A Delsarte–Yudin test of the axes through an eigenspace embedding of the Johnson graph J(12, 4) as a ground state of 1/r² on ℝP⁵³

N = 495 undirected axes in ℝ⁵⁴ act as classical particles. Two at an angle θ have the distance r = sin θ. The energy E sums 1/r² over all 122265 pairs, and E₀ is its minimum. The candidate is the axes through the vertices of the Johnson graph J(12, 4), which is distance-regular with intersection array {32, 21, 12, 5; 1, 4, 9, 16}, projected on the eigenspace 10 of its adjacency matrix and normalized.

Bounds are rounded outwards (lower ones down, upper ones up). Unlike other decimals, differences from a bound (also as percentages) use its printed value.

A vertex has 32, 168, 224, 70 others at graph distances 1, 2, 3, 4. The eigenvalue equation for the inner products t_i at distance i reads 32t₁ = 10, 1 + 10t₁ + 21t₂ = 10t₁, 4t₁ + 16t₂ + 12t₃ = 10t₂, 9t₂ + 18t₃ + 5t₄ = 10t₃, so they are 5/16, −1/21, −9/112, 3/14. Their squares sum to 55/6 over all vertices, which confirms the dimension 495/(55/6) = 54. For axes these inner products are squared.

With t = cos²θ, a pair has f(t) = 1/(1 − t). The zonal polynomials of ℝP⁵³ are P₁ = (54t − 1)/53, P₂ = (3248t² − 336t + 3)/2915, P₃ = (14384t³ − 3480t² + 174t − 1)/11077, … Decimals are calculated from unrounded values, and then rounded.
t | partners n | f | P₁ | P₂ | P₃
1/441 | 168 | 441/440 | −43/2597 | 1139/1472499 | −5.6258×10⁻⁵
81/12544 | 224 | 12544/12463 | −4085/332416 | 0.00033132 | −1.5948×10⁻⁶
9/196 | 70 | 196/187 | 145/5194 | −174/90895 | 9.4328×10⁻⁵
25/256 | 32 | 256/231 | 547/6784 | 433/1085440 | −0.00034301
So E/N = ½ Σ n f = 251.3349. The candidate's structure factors S_k = 1 + Σ n P_k are S₁ = 0, S₂ = 1.0829, S₃ = 0.98582, so it's a 1-design. Any configuration's S_k are sums of squares, and for h = Σ c_k P_k,
2E/N = 495c₀ − h(1) + Σ n (f − h) + Σ_(k≥1) c_k S_k.
A bound needs h ≤ f and c₁, c₂, … ≥ 0.

Interpolating f at its own 1/441, 1/441, 81/12544, 81/12544, 9/196, 9/196, 25/256, 25/256 gives Newton coefficients 441/440, 194481/193600, 1.011079, 1.017651, 1.066629, 1.117964, 1.238955, 1.373041, and h = 1.019608 + 1.098037 P₁ + 1.176359 P₂ + 1.252323 P₃ + 1.30486 P₄ + 1.241088 P₅ + 0.8991245 P₆ + 0.3388516 P₇. It proves E₀/N ≥ 248.187, and misses the candidate by (c₂S₂ + c₃S₃ + c₄S₄ + c₅S₅ + c₆S₆ + c₇S₇)/2 ≈ 3.15.

With S₁ = 0 the 494 partners have the mean t = 49/2964, so Jensen's inequality suggests a tangent nearby. At t = 1/50, f = 50/49 and f′ = 2500/2401, so the tangent is h = 66050/64827 + (66250/64827) P₁. The slack f − h = (2500/2401)(t − 1/50)²/(1 − t) is nonnegative on [0, 1). Hence E₀/N ≥ (495c₀ − h(1))/2 = (495 × 66050/64827 − 100/49)/2, and
251.148 ≤ E₀/N ≤ 251.335.

These bounds differ by 0.187, which is 37% of the 0.508 saved over random positions. Of the slack, 14.8% comes from t = 1/441, 11.6% from t = 81/12544, 13.8% from t = 9/196 and 59.8% from t = 25/256.